Three charges: finding a lower bound with a short, complete proof

Particles 1 and 2 move with masses 1 and 0.25 and charges −1 and −2, around a fixed particle 3 of charge 4. The distances of 1 and 2 from 3 are a and b, and from each other u. Throughout, ∇² stands for Σ∇ᵢ²/mᵢ and ∇f·∇g for Σ∇ᵢf·∇ᵢg/mᵢ, summed over the moving particles. E is the ground-state energy. In units with ħ = 1, in which the Coulomb energy of unit charges at unit distance is 1,
  H = −∇²/2 + V, with V = −4/a − 8/b + 2/u.
A large variational calculation gives a computed E, which guides the searches but is not used in the proofs. The task is to prove a lower bound without a basis set, and to find an upper bound.

The configurations are |a − b| ≤ u ≤ a + b. The cosines of the triangle's angles at 1, 2 and 3 are c₁ = (a² + u² − b²)/(2au), c₂ = (b² + u² − a²)/(2bu) and c = (a² + b² − u²)/(2ab). The lowest state is unique and has no nodes, so it is a function of a, b and u. With Δ = ∇²,
  |∇a|² = 1, |∇b|² = 4, |∇u|² = 5, ∇a·∇b = 0, ∇a·∇u = c₁, ∇b·∇u = 4c₂, Δa = 2/a, Δb = 8/b, Δu = 10/u.

The local energy of φ = exp(−S) is
  W = Hφ/φ = V + ΔS/2 − |∇S|²/2.
For any state ψ of this form, integration by parts gives ⟨ψ|H − W|ψ⟩ = ∫|∇ψ − ψ∇φ/φ|²/2 ≥ 0, so E ≥ inf W (Barta's inequality). Here S must be finite inside the region. It may have cusps, but no kink across a surface, which would add a delta function to W. To be checked by hand, the proof must be short, so allow at most 60 terms in the numerator of W minus a constant, as one fraction in a, b and u. Limits are for ε → 0⁺. Proved bounds are rounded outwards, the window comes from the printed bounds, and its percentage is rounded up.

A beam search adds simple terms to S one at a time, within that limit, with constants sized from the variational calculation. At each step it keeps up to three forms of S, judged by their gap to the computed E and the length of the numerator, and in all it tries about 110. The steps below retrace the start of the winning form, and show in hindsight that all but the last fall short of the final bound. Each new term is compared with others that are picked afterwards, from those that do clearly worse, or from the best few of those that are too long for the search.

Start with S = αa + βb, for which
  W = (α − 4)/a + 4(β − 2)/b + 2/u − α²/2 − 2β².
A search over simple configurations finds a few that bound inf W from above.
  At a = 0.2 + ε, b = ε, u = 0.2 (particle 2 at 3, in line on the same side of 3), εW tends to C₁ = 4β − 8, which must not be negative.
  At a = ε, b = 0.2, u = 0.2 + ε (particle 1 at 3, in line on opposite sides of 3), εW tends to C₂ = α − 4, which must not be negative.
  At a = 1/ε, b = 1/ε, u = 2/ε (both far away, in line on opposite sides of 3), W tends to W₁ = −α²/2 − 2β².
So inf W ≤ W₁ + 2C₁ + 4C₂ = −α²/2 − 2β² + 4α + 8β − 32 = −16 − (α − 4)²/2 − 2(β − 2)². Whatever the coefficients, that is at most −16.

Some candidates for a term γf, with all the coefficients optimized (computed):
  f | terms in the numerator | best γ | inf W
  ab/(a + b) | 16 | 0.20 | −15.31
  b²/(5 + a + b + u) | 92 | no gain (meaning under about 1% of what is left to gain)
  a²/(b + u) | 38 | no gain
Another candidate within the limit, ab/(a + b + u), does better at this step. But the winning form has f = ab/(a + b), for which Δf = 8a/(b(a + b)) + 2b/(a(a + b)) − 16a/(a + b)² − 4b/(a + b)² + 10ab/(a + b)³, so that S = αa + βb + γab/(a + b).
The winning form has one more term, ln(1 + a), which raises inf W to about −14.4 (computed). But no short proof is found beyond this step, so stop here.
This step's optimum has α ≈ 3.80, β ≈ 1.81 and γ ≈ 0.205. To leave room to round the coefficients, aim for E ≥ −15.5.

Round the coefficients to fractions one at a time, optimizing the rest again. Repeat with larger denominators, and keep the shortest proof found. With S = 19a/5 + 91b/50 + ab/(5(a + b)),
  ∂S/∂a = 19/5 + b/(5(a + b)) − ab/(5(a + b)²) = (19a² + 38ab + 20b²)/(5(a + b)²)
  ∂S/∂b = 91/50 + a/(5(a + b)) − ab/(5(a + b)²) = (101a² + 182ab + 91b²)/(50(a + b)²)
  ∂S/∂u = 0
  ΔS = 38/(5a) + 364/(25b) + 8a/(5b(a + b)) + 2b/(5a(a + b)) − 16a/(5(a + b)²) − 4b/(5(a + b)²) + 2ab/(a + b)³
Multiply W + 15.5 by D = 1250abu(a + b)⁴, which is positive, one part at a time:
  D(V + 15.5) = 2500a⁵b − 10000a⁵u + 10000a⁴b² − 45000a⁴bu + 15000a³b³ − 80000a³b²u + 10000a²b⁴ − 70000a²b³u + 2500ab⁵ − 30000ab⁴u − 5000b⁵u + 19375a⁵bu + 77500a⁴b²u + 116250a³b³u + 77500a²b⁴u + 19375ab⁵u
  DΔS/2 = 10100a⁵u + 42150a⁴bu + 73600a³b²u + 64900a²b³u + 28350ab⁴u + 5000b⁵u
  D|∇S|²/2 = 25abu(19a² + 38ab + 20b²)² + abu(101a² + 182ab + 91b²)²
    = 19226a⁵bu + 72864a⁴b²u + 106606a³b³u + 71124a²b⁴u + 18281ab⁵u
  N = D(W + 15.5) = 2500a⁵b + 100a⁵u + 10000a⁴b² − 2850a⁴bu + 15000a³b³ − 6400a³b²u + 10000a²b⁴ − 5100a²b³u + 2500ab⁵ − 1650ab⁴u + 149a⁵bu + 4636a⁴b²u + 9644a³b³u + 6376a²b⁴u + 1094ab⁵u
Take out squares, and factors that can't be negative in any configuration:
  N = 100a³u(a − 2b)² + 50ab(49a³ + 136a²b + 102ab² + 33b³)(a + b − u) + 50a⁵b + 750a⁴b² + 3100a³b³ + 3250a²b⁴ + 850ab⁵ + 149a⁵bu + 4636a⁴b²u + 9644a³b³u + 6376a²b⁴u + 1094ab⁵u
In the final forms, every term is a product of squares and of factors that are nonnegative in the allowed ranges, so W ≥ −15.5 everywhere, and E ≥ −15.5.

For an upper bound, try ψ = P exp(−S), with S = αa + βb + γu and P a polynomial. With the parameters optimized (computed), a constant polynomial gives −13.00. Add up to three more terms, one at a time, for as long as each closes at least 5% of the gap to the computed E and leaves the working short.
For the first of them, eight candidates are tried. The best, and a few of those that do clearly worse, would give:
  ab: −13.006
  bu: −13.003
  u: −13.003
  (a − b)²: −13.009
Keep (a − b)².
The other seven are tried for the next term, and are listed in the same way:
  u: −13.02
  bu: −13.01
  au: −13.01
Keep u.
The other six are tried for the next term, and are listed in the same way:
  u²: −13.0154
  bu: −13.0155
  ab: −13.0156
  b: −13.0156
  au: −13.0159
Keep au.

Take S = 27a/7 + 21b/11 + u/8 and P = 26 + 4(a − b)² + 10u + 3au. By the variational principle E ≤ ⟨WP² + |∇P|²/2⟩/⟨P²⟩, where ⟨X⟩ is the mean of X with weight exp(−2S). Here
  W = V + ΔS/2 − |∇S|²/2 = −1/(7a) − 4/(11b) + 21/(8u) − 11206925/758912 − 27c₁/56 − 21c₂/22
  P² = 676 + 520u + 208a² − 416ab + 156au + 208b² + 100u² + 80a²u − 160abu + 60au² + 80b²u + 16a⁴ − 64a³b + 24a³u + 96a²b² − 48a²bu + 9a²u² − 64ab³ + 24ab²u + 16b⁴
  |∇P|²/2 = 250 + 10a(15 + 8c₁ − 32c₂) + 80b(4c₂ − c₁) + a²(365 + 48c₁ − 192c₂)/2 − 8ab(40 + 3c₁ − 12c₂) + 3au(8 + 3c₁) + 160b² − 24bu + 9u²/2 + 30uc₁
Put a = q + v, b = q + w and u = v + w. The volume element is proportional to (q + v)(q + w)(v + w), with q from 0 to ∞, v from 0 to ∞ and w from 0 to ∞. Every integrand is then a polynomial times an exponential, and ∫qⁿ exp(−kq) = n!/kⁿ⁺¹.
With the exact means, ⟨P²⟩ ≈ 1411.8 and ⟨WP² + |∇P|²/2⟩ ≈ −18376, which proves E ≤ −13.01.

Together, −15.5 ≤ E ≤ −13.01, a window of 2.49. The continuum starts at −8, so the state is bound, and the window is at most 50% of its binding energy.